Po¹⁰⁺ with a weaker or stronger exclusion principle

The polonium ion Po¹⁰⁺ has 74 electrons and a fixed nucleus, with H = Σᵢ(−½∇ᵢ² − 84/rᵢ) + W (continuum, nonrelativistic, atomic units), where W sums 1/rᵢⱼ over 2701 pairs. Suppose that the electrons were fermions with g spin states: g = 2 is the real case, and g = 74 has the same lowest energy as bosons. Bound the lowest energy E(g) for g = 1, 2, 4, 6, 8 and 74.

Bounds on energies and on their ratios are rounded outwards (lower ones down, upper ones up). Gaps and percentages come from the printed numbers.

Without W, shell n holds gn² particles at −3528/n²:

g | shell populations | Σ 1/(2n²) | E(g) ≥
1 | 1, 4, 9, 16, 25, 19 | 199/72 | −19502
2 | 2, 8, 18, 32, 14 | 107/25 | −30200
4 | 4, 16, 36, 18 | 105/16 | −46305
6 | 6, 24, 44 | 76/9 | −59584
8 | 8, 32, 34 | 89/9 | −69776
74 | 74 | 37 | −261072

Smearing the 74 electrons to Gaussians of width s lowers their repulsion, and their difference from a screening charge (charges q shaped like exp(−r²/a²)) has a positive Coulomb energy. Dropping that square gives Onsager's inequality W ≥ Σᵢu(rᵢ) − D, with u(r) = maxₛ[Σq erf(r/√(a² + s²))/r − 1/(√(2π)s)] and D = ΣΣqq′/√(π(a² + a′²)). That leaves independent electrons, whose lowest levels we add up. This holds for every g, with g(2l + 1) places in each level of −½∇² − 84/r + u.

For g = 1, (q, a) = (3.3, 0.038), (13, 0.13), (29.8, 0.4), (26.9, 1) gives D ≤ 4811.46 and, per electron, the lower bounds 1s −3241.96, 2s −636.02, 2p³ −627.14, 3s −196.08, 3p³ −190.73, 3d⁵ −180.15, 4s −68.23, 4p³ −65.24, 4d⁵ −59.38, 4f⁷ −51.01, 5s −24.54, 5p³ −22.93, 5d⁵ −19.82, 5f⁷ −15.43, 5g⁹ −9.99, 6s −9.71, 6p³ −8.95, 6d⁵ −7.53, 6f⁷ −5.66, 7s −4.86, 7p² −4.53, so E(1) ≥ −8864.44 − 4811.46 ≥ −13676. Hartree–Fock for 1s 2s 2p³ 3s 3p³ 3d⁵ 4s 4p³ 4d⁵ 4f⁷ 5s 5p³ 5d⁵ 5f⁷ 5g⁹ 6s 6p³ 6d⁵ 6f⁷ 7s 7p² gives E(1) ≤ −13508.

For g = 2, (q, a) = (3.6, 0.025), (14.4, 0.09), (33, 0.28), (22.6, 0.7) gives D ≤ 7662.52 (the unrounded sum of self-energies near 207, 919, 1552, 291 and cross terms near 626, 477, 131, 1823, 520, 1116) and, per electron, the lower bounds 1s² −3087.93, 2s² −533.55, 2p⁶ −516.27, 3s² −135.45, 3p⁶ −126.82, 3d¹⁰ −110.25, 4s² −36.65, 4p⁶ −32.72, 4d¹⁰ −25.33, 4f¹⁴ −15.21, 5s² −11.74, 5p⁶ −10.27, 5d⁶ −7.71, so E(2) ≥ −13342.12 − 7662.52 ≥ −21005. Hartree–Fock for [Xe] 4f¹⁴ 5d⁶ gives E(2) ≤ −20648.

For g = 4, (q, a) = (3, 0.014), (12.5, 0.051), (34.6, 0.16), (23.8, 0.48) gives D ≤ 12069.63 and, per electron, the lower bounds 1s⁴ −2863.07, 2s⁴ −408.19, 2p¹² −378.03, 3s⁴ −78.25, 3p¹² −66.45, 3d²⁰ −44.50, 4s⁴ −18.66, 4p¹² −15.08, 4d² −9.34, so E(4) ≥ −19896.08 − 12069.63 ≥ −31966. Hartree–Fock for 1s⁴ 2s⁴ 2p¹² 3s⁴ 3p¹² 3d²⁰ 4s⁴ 4p¹² 4d² gives E(4) ≤ −31294.

For g = 6, (q, a) = (4.7, 0.014), (19.9, 0.055), (35.1, 0.19), (14.2, 0.35) gives D ≤ 15667.07 and, per electron, the lower bounds 1s⁶ −2697.36, 2s⁶ −333.44, 2p¹⁸ −293.52, 3s⁶ −50.42, 3p¹⁸ −38.18, 3d²⁰ −17.62, so E(6) ≥ −24810.32 − 15667.07 ≥ −40478. Hartree–Fock for 1s⁶ 2s⁶ 2p¹⁸ 3s⁶ 3p¹⁸ 3d²⁰ gives E(6) ≤ −39537.

For g = 8, (q, a) = (3.8, 0.011), (5.3, 0.026), (27.4, 0.066), (37, 0.25) gives D ≤ 18486.78 and, per electron, the lower bounds 1s⁸ −2558.27, 2s⁸ −282.91, 2p²⁴ −235.21, 3s⁸ −42.53, 3p²⁴ −30.49, 3d² −12.82, so E(8) ≥ −29472.12 − 18486.78 ≥ −47959. Hartree–Fock for 1s⁸ 2s⁸ 2p²⁴ 3s⁸ 3p²⁴ 3d 4s gives E(8) ≤ −46781.

For g = 74, (q, a) = (3.5, 0.006), (21.6, 0.013), (34.8, 0.024), (14, 0.046) gives D ≤ 98476.90 (the unrounded sum of self-energies near 815, 14318, 20131, 1700 and cross terms near 5958, 5556, 1192, 31075, 7138, 10596) and, per electron, the lower bounds 1s⁷⁴ −669.91, so E(74) ≥ −49573.34 − 98476.90 ≥ −148051. Hartree–Fock for 1s⁷⁴ gives E(74) ≤ −141452. By hand, 74 copies of exp(−ζr) with ζ = 84 − 5 × 73/16 = 61.1875 give −74ζ²/2 ≤ −138524.

Each gap, split by evaluating the steps in the determinant, against its exchange and self-interaction energy X (uncertified):

g | gap | gap/upper bound's size | smearing loss | dropped square | the rest | X | gap/X
1 | 168 | 1.2% | 61 | 105 | 2 | 291 | 0.58
2 | 357 | 1.7% | 155 | 199 | 3 | 368 | 0.97
4 | 672 | 2.1% | 298 | 368 | 6 | 465 | 1.4
6 | 941 | 2.4% | 415 | 518 | 8 | 533 | 1.8
8 | 1178 | 2.5% | 512 | 656 | 10 | 583 | 2.0
74 | 6599 | 4.7% | 2526 | 4016 | 57 | 1328 | 5.0

Thomas–Fermi theory would make E proportional to g^(2/3), which ratios of the bounds can test.

g | (g/2)^(2/3) | E(g)/E(2), certified | that scaling is
1 | 0.630 | 0.643 to 0.663 | too small
4 | 1.587 | 1.489 to 1.549 | too large
6 | 2.080 | 1.882 to 1.961 | too large
8 | 2.520 | 2.227 to 2.323 | too large
74 | 11.104 | 6.734 to 7.171 | too large

So the exclusion principle costs Po¹⁰⁺ between 120447 and 127403 hartree.